Bounds on the magnetization of the Kondo lattice model on the chain at n = 1

Spin-½ electrons move on an infinite one-dimensional lattice. Each site i also has a localized spin ½, labelled i′. The bonds are j–(j+1). Each site has two bonds.

  H = −Σ_bonds t T_ij + Σ_sites J_K S_i·S_i′,

with T_ij = Σ_σ (c†_iσ c_jσ + h.c.) and S_i the spin at i. Here t = 1 and J_K = 1.5. There is n = 1 electron per site. Let m be twice the total Sᶻ per site, and e(m) the lowest energy per site at that m. How large can m be in a ground state, with and without a field term −b m?

Bounds are rounded outwards (lower ones down, upper ones up), the lines' intercepts down and trial values Φ up; a tiny safety margin can shift even round values. Percentages come from the printed numbers, and the percentage of saturation is rounded up.

Lower bounds come from Anderson's argument. In a symmetry-averaged state equivalent terms have equal means, so one cell of H − 2bSᶻ has the same mean as any cluster operator h with the same total coefficient for each type of term. That mean is at least the lowest level of h over all particle numbers. The coefficients are optimized on the sites 0 1 2, and then on 0 1 2 3 4, there with T_ij and S_i·S_j allowed on further pairs, in 6 s a point. Upper bounds are from matrix-product states of bond dimension up to 56. The gap between the two is given relative to the energy 0.466 that the lowest trial state gains over uncorrelated sites, filled at random so as to minimize just the on-site terms. These have energy −1.125.

At m = 1/2, with sites numbered from 1 as listed, the coefficients on three sites, at b = 0.09, round to
  h = −(T_12 + T_23)/2 + 0.23(S_1·S_1′ + S_3·S_3′)/2 + 1.27 S_2·S_2′ − 0.18 Sᶻ_2 − 0.07(Sᶻ_1′ + Sᶻ_3′)/2 − 0.11 Sᶻ_2′.
With 0, 1, 2, … electrons the lowest levels are about −0.09, −1.37, −1.64, −1.688, −1.64, −1.37, −0.09. The proved minimum gives e ≥ −1.6877 + 0.09 × 0.5 ≥ −1.643.

At m = 3/2, the coefficients on three sites, at b = 2.4, round to
  h = −(T_12 + T_23)/2 + 0.98(S_1·S_1′ + S_3·S_3′)/2 + 0.52 S_2·S_2′ − 2.52(Sᶻ_1 + Sᶻ_3)/2 − 2.28 Sᶻ_2 − 3.17(Sᶻ_1′ + Sᶻ_3′)/2 − 1.63 Sᶻ_2′.
The levels are about −2.40, −3.91, −4.417, −4.425, −4.417, −3.91, −2.40. The proved minimum gives e ≥ −4.4251 + 2.4 × 1.5 ≥ −0.826. A separate certificate, not shown, has less rounded coefficients, and its own minimum over all particle numbers gives −0.825.

The table's other lower bounds, including all those on 5 sites, come from separate certificates that are not shown. Unless stated otherwise, what follows uses the better lower bound in each row. Full polarization is m = 2. Each certificate holds at every m, as a line of slope b below e(m).
m | lower bound, 3 sites | lower bound, 5 sites | upper bound | gap | the better bound's line
0 | −1.664 | −1.604 | −1.591 | 2.8% | −1.604
1/2 | −1.643 | −1.535 | −1.493 | 9.0% | −1.624 + 0.178m
2/3 | −1.624 | −1.505 | −1.452 | 11% | −1.627 + 0.183m
1 | −1.487 | −1.393 | −1.331 | 13% | −1.969 + 0.576m
4/3 | −1.225 | −1.048 | −0.996 | 11% | −3.17 + 1.591m
3/2 | −0.825 | −0.766 | −0.722 | 9.4% | −3.453 + 1.791m
The fully polarized state is a single product state, with e(2) = 0.375 exactly.

Without a field, no line may lie above a trial energy at the ground state's m. Here the state with m = 0 reaches −1.591, so m ≤ (−1.591 + 1.624)/0.178 ≤ 0.19. That is 10% of saturation at most. By convexity and spin reversal e(0) is the minimum, so full polarization costs at least 0.375 + 1.591 = 1.966 and at most 0.375 + 1.604 = 1.979 per site. To beat the state with m = 3/2, saturation needs b ≥ (0.375 + 0.722)/0.5 ≥ 2.194.

In a field, m minimizes e − bm. A line a + sm and a trial value Φ of e − bm then require a + (s − b)m ≤ Φ.
  At b = 0.4 the state with m = 1 reaches −1.731, so m ≥ (−1.731 + 1.624)/(0.178 − 0.4) ≥ 0.48 and m ≤ (−1.731 + 3.170)/(1.591 − 0.4) ≤ 1.21.
  At b = 0.7 the state with m = 1 reaches −2.031, so m ≥ (−2.031 + 1.627)/(0.183 − 0.7) ≥ 0.78 and m ≤ (−2.031 + 3.170)/(1.591 − 0.7) ≤ 1.28.
  At b = 1.1 the state with m = 4/3 reaches −2.462, so m ≥ (−2.462 + 1.969)/(0.576 − 1.1) ≥ 0.94 and m ≤ (−2.462 + 3.453)/(1.791 − 1.1) ≤ 1.44.
  At b = 1.4 the state with m = 4/3 reaches −2.862, so m ≥ (−2.862 + 1.969)/(0.576 − 1.4) ≥ 1.08 and m ≤ (−2.862 + 3.453)/(1.791 − 1.4) ≤ 1.52.

Convexity also brackets the field that holds a given m between chords:
  m = 1/2: b ≥ (−1.535 + 1.591)/0.5 ≥ 0.11 and b ≤ (−1.331 + 1.535)/0.5 ≤ 0.41
  m = 2/3: b ≥ (−1.505 + 1.591)/(2/3) ≥ 0.12 and b ≤ (−1.331 + 1.505)/(1/3) ≤ 0.53
  m = 1: b ≥ (−1.393 + 1.493)/0.5 ≥ 0.20 and b ≤ (−0.996 + 1.393)/(1/3) ≤ 1.20
  m = 4/3: b ≥ (−1.048 + 1.331)/(1/3) ≥ 0.84 and b ≤ (−0.722 + 1.048)/(1/6) ≤ 1.96
  m = 3/2: b ≥ (−0.766 + 0.996)/(1/6) ≥ 1.38 and b ≤ (0.375 + 0.766)/0.5 ≤ 2.29